Weighted clusters for the spin-1/2 XY model on a modulated body-centred cubic lattice, J = (1, 0.4, 0.5), Δ = 0

Spins 1/2 sit on an infinite body-centred cubic lattice with a periodic pattern of couplings. Its 3D cell has two sites (A1, A2), and A2(1,1,0) is A2 shifted by (1,1,0) cells. Each cell's eight bonds form three symmetry classes:
class 1, J₁ = 1: A1–A2, A1–A2(1,1,0) (making chains)
class 2, J₂ = 0.4: A1–A2(0,0,1), A1–A2(1,1,1) (making chains)
class 3, J₃ = 0.5: A1–A1(1,0,0), A1–A1(0,1,0), A2–A2(1,0,0), A2–A2(0,1,0) (making sheets)
H = Σ J (SˣᵢSˣⱼ + SʸᵢSʸⱼ + Δ SᶻᵢSᶻⱼ) counts each bond once, with Δ = 0 and ħ = 1. Bound the ground-state energy per site, e.

Bounds are rounded outwards (lower ones down, upper ones up). Unless stated otherwise, gaps and percentages come from the printed numbers.

Let t₁, t₂, t₃ be the means of ⟨SˣSˣ + SʸSʸ⟩ over each class and z₁, z₂, z₃ those of ⟨SᶻSᶻ⟩ over each class. Then e = t₁ + 0.4 t₂ + t₃. One bond splits by its total Sᶻ, with levels −0.5, 0.5, 0 in class 1; −0.2, 0.2, 0 in class 2; −0.25, 0.25, 0 in class 3. Term by term, e ≥ −0.5 − 0.2 − 2 × 0.25 = −1.2000.

Any state bounds e from above. These repeat a unit along the given cell vectors, perhaps with commuting or disjoint gates on top, so that interval arithmetic can evaluate them on the infinite lattice.
optimized unit | repeated by | e ≤
four unentangled spins | (1,1,0) (1,−1,0) (0,0,1) | −0.6 + 10⁻⁶
four spins with 16 commuting gates exp(−iθSᶻSᶻ), one a bond, in local axes | (1,1,0) (1,−1,0) (0,0,1) | −0.6253
two 12-site clusters | (2,0,1) (2,0,−1) (1,3,0) | −0.6174
two 12-site clusters joined by six 4-site gates | (2,0,1) (2,0,−1) (1,3,0) | −0.6236

For Anderson's cluster bound, spread one cell's total couplings, 2 for t₁, 0.8 for t₂, 2 for t₃, 0 for z₁, 0 for z₂ and 0 for z₃, over the matching terms in a cluster, to make an operator W. Averaged over its symmetry copies, ⟨W⟩ = 2e in the ground state, so e ≥ λ/2 for its lowest eigenvalue λ. The weights can be tuned, and other terms added with weights that cancel over equivalent places, since neither changes that average. These are five of 38 clusters tried with tuned weights, each the best trade-off of bound and simplicity in its size range, except IV, picked as a weaker contrast:
I, A1 with five of its eight neighbours and one further site: A1, A2, A1(−1,0,0), A1(0,−1,0), A2(0,0,1), A1(−1,−1,0), A2(1,1,0)
II, A1 with seven of its eight neighbours and one further site: A1, A2, A1(−1,0,0), A1(0,−1,0), A2(0,0,1), A1(−1,−1,0), A2(1,1,0), A1(1,0,0), A1(0,1,0)
III, A1 with its eight neighbours and three further sites: A1, A2, A1(−1,0,0), A1(0,−1,0), A2(0,0,1), A1(−1,−1,0), A2(1,1,0), A2(1,1,1), A1(1,0,0), A1(0,1,0), A2(1,0,0), A2(0,1,0)
IV, a class-1 bond with ten of its 14 neighbours: A1, A2, A1(−1,−1,0), A2(1,1,0), A1(0,0,−1), A2(0,0,1), A1(−1,−1,−1), A2(1,1,1), A1(−1,0,0), A1(0,−1,0), A2(1,0,0), A2(0,1,0)
V, A1 with its eight neighbours and five further sites: A1, A2, A2(1,1,0), A1(0,0,−1), A2(0,0,1), A2(1,1,1), A1(1,1,0), A1(−1,−1,0), A1(1,0,0), A1(−1,0,0), A1(0,1,0), A1(0,−1,0), A2(1,0,0), A2(0,1,0)

The table has certified lower bounds on e, with the number of free weights in brackets. The gap is from a row's best bound to the best trial state's energy, relative to that energy's magnitude, 0.6253.
cluster | sites | bonds by class | equal weights | tuned weights | added pair terms | added four-site terms | gap | seconds
I | 7 | 3+2+4 | −0.7091 | −0.7023 (8) | −0.6998 (10) | −0.6996 (46) | 12% | 0.5
II | 9 | 3+2+6 | −0.6922 | −0.6803 (10) | −0.6776 (20) | not run | 8.4% | 0.5
III | 12 | 7+3+10 | −0.6845 | −0.6663 (20) | −0.6639 (50) | not run | 6.2% | 4
IV | 12 | 5+6+8 | −0.6878 | −0.6729 (10) | −0.6714 (20) | not run | 7.4% | 3
V | 14 | 8+6+12 | −0.6770 | −0.6612 (12) | −0.6581 (32) | not run | 5.2% | 7
On V, tuned weights close 31% of the gap from −0.6770 and added pair terms 6.0%.

Number the sites of V from 1 to 14. Each row's terms share its weight evenly.
for | terms | equal weight | mean in a ground state of that W | tuned weight
t₁ | 1–2, 1–3 | 0.5 | −0.272 | 2.1
t₁ | 2–8, 3–7 | 0.5 | −0.292 | 0.2
t₁ | 9–13, 10–14, 11–14, 12–13 | 1 | −0.310 | −0.3
t₂ | 1–5, 1–6 | 4/15 | −0.271 | 0.7
t₂ | 2–4, 3–4 | 4/15 | −0.286 | 0.1
t₂ | 5–8, 6–7 | 4/15 | −0.299 | 0
t₃ | 1–9, 1–10, 1–11, 1–12 | 2/3 | −0.264 | 1.2
t₃ | 2–13, 2–14, 3–13, 3–14 | 2/3 | −0.257 | 0.9
t₃ | 7–9, 7–11, 8–10, 8–12 | 2/3 | −0.280 | −0.1
z₁ | 1–2, 1–3 | 0 | −0.033 | −0.8
z₁ | 2–8, 3–7 | 0 | −0.053 | 0.3
z₁ | 9–13, 10–14, 11–14, 12–13 | 0 | −0.069 | 0.5
z₂ | 1–5, 1–6 | 0 | −0.028 | −0.1
z₂ | 2–4, 3–4 | 0 | −0.044 | 0.1
z₂ | 5–8, 6–7 | 0 | −0.057 | 0
z₃ | 1–9, 1–10, 1–11, 1–12 | 0 | −0.027 | 0.2
z₃ | 2–13, 2–14, 3–13, 3–14 | 0 | −0.029 | −0.4
z₃ | 7–9, 7–11, 8–10, 8–12 | 0 | −0.046 | 0.2
Equal weights let t₁ be −0.310 on 9–13 but −0.272 on the equivalent 1–2. Tuning gives these two terms the weights −0.075 and 1.1, and both means become −0.285 in a mixture of the tuned W's lowest states. For total Sᶻ = 0, 1, 2, 3, 4, W's lowest levels are −1.3228, −1.3136, −1.2799, −1.2130, −1.1016, and no other sector goes below the least of them. With these rounded weights, interval Cholesky factorization proves W ≥ −1.3229, so e ≥ −0.6615. The table's −0.6612 comes from a separate certificate, with the weights tuned to seven decimals.

That optimum still tells apart operators that the lattice makes equivalent. Added terms equalize the sets (a), (b) and (c) in turn, each the best of up to four tried, using five of the 20 further free weights.
set | added terms | mean just before its turn | weight
(a) | SˣSˣ + SʸSʸ on 1–7, 1–8 | 0.245 | −0.29
(a) | SˣSˣ + SʸSʸ on 2–3 | 0.262 | 0.26
(a) | SˣSˣ + SʸSʸ on 5–6 | 0.276 | 0.06
(a) | SˣSˣ + SʸSʸ on 9–12, 10–11 | 0.255 | −0.03
(b) | SˣSˣ + SʸSʸ on 1–13, 1–14 | 0.250 | −0.23
(b) | SˣSˣ + SʸSʸ on 2–10, 2–12, 3–9, 3–11 | 0.260 | 0.23
(c) | Sᶻ₁Sᶻ₄ | −0.003 | 0.13
(c) | Sᶻ₂Sᶻ₅, Sᶻ₃Sᶻ₆ | −0.017 | −0.13
The 18 earlier weights are now 2.46, −0.14, −0.32, 0.67, 0.11, 0.02, 1.05, 1.05, −0.1, −1.04, 0.46, 0.58, 0.07, −0.03, −0.04, 0.67, −0.78, 0.11. With this rounding, W ≥ −1.3179, so e ≥ −0.6590, a gain of 0.0025. With unrounded weights, the three steps bring 57%, 24% and 19% of the gain. The table's −0.6581 comes from a separate certificate, with all 32 free weights tuned to seven decimals.

The best lower bound is the table's entry for V with added pair terms, whose certificate isn't printed. So −0.6581 ≤ e ≤ −0.6253, which is 0.0253 to 0.0581 below the unentangled state's −0.6. Quantum Monte Carlo on 1200 sites at temperature 1/40 gives an uncertified −0.6296 ± 0.0002, 87% of the way from the lower bound to the upper.
uncertified mean | optimum of cluster V | best trial state | difference × coefficient in e
t₁ | −0.2853 | −0.2733 | 0.0120
t₂ | −0.2652 | −0.2491 | 0.0064
t₃ | −0.2669 | −0.2524 | 0.0145
z₁ | −0.0404 | −0.0315 | 0.0000
z₂ | −0.0197 | −0.0108 | 0.0000
z₃ | −0.0226 | −0.0138 | 0.0000
The last column adds up to 0.0329, which differs from cluster V's gap of 0.0328 as its optimum's means are only approximate.

Retuning cluster III, without added terms, at other values of Δ gives these bounds, beside some of its uncertified means:
Δ | e ≥ | z₁ | z₂ | z₃
−0.6 | −0.6237 | −0.03 | −0.02 | −0.02
−0.4 | −0.6369 | −0.04 | −0.02 | −0.02
−0.2 | −0.6511 | −0.04 | −0.02 | −0.02
0.2 | −0.6827 | −0.05 | −0.02 | −0.03
0.4 | −0.7004 | −0.05 | −0.02 | −0.03
0.8 | −0.7426 | −0.07 | −0.03 | −0.04
Used as a trial state at another Δ, the original ground state has energy e + (z₁ + 0.4 z₂ + z₃)(Δ), which can't be below that row's bound. Since e ≤ −0.6253, Δ = 0.8 gives z₁ + 0.4 z₂ + z₃ ≥ (−0.7426 + 0.6253)/0.8 ≥ −0.147 and Δ = −0.6 gives z₁ + 0.4 z₂ + z₃ ≤ (−0.6237 + 0.6253)/(−0.6) ≤ −0.002.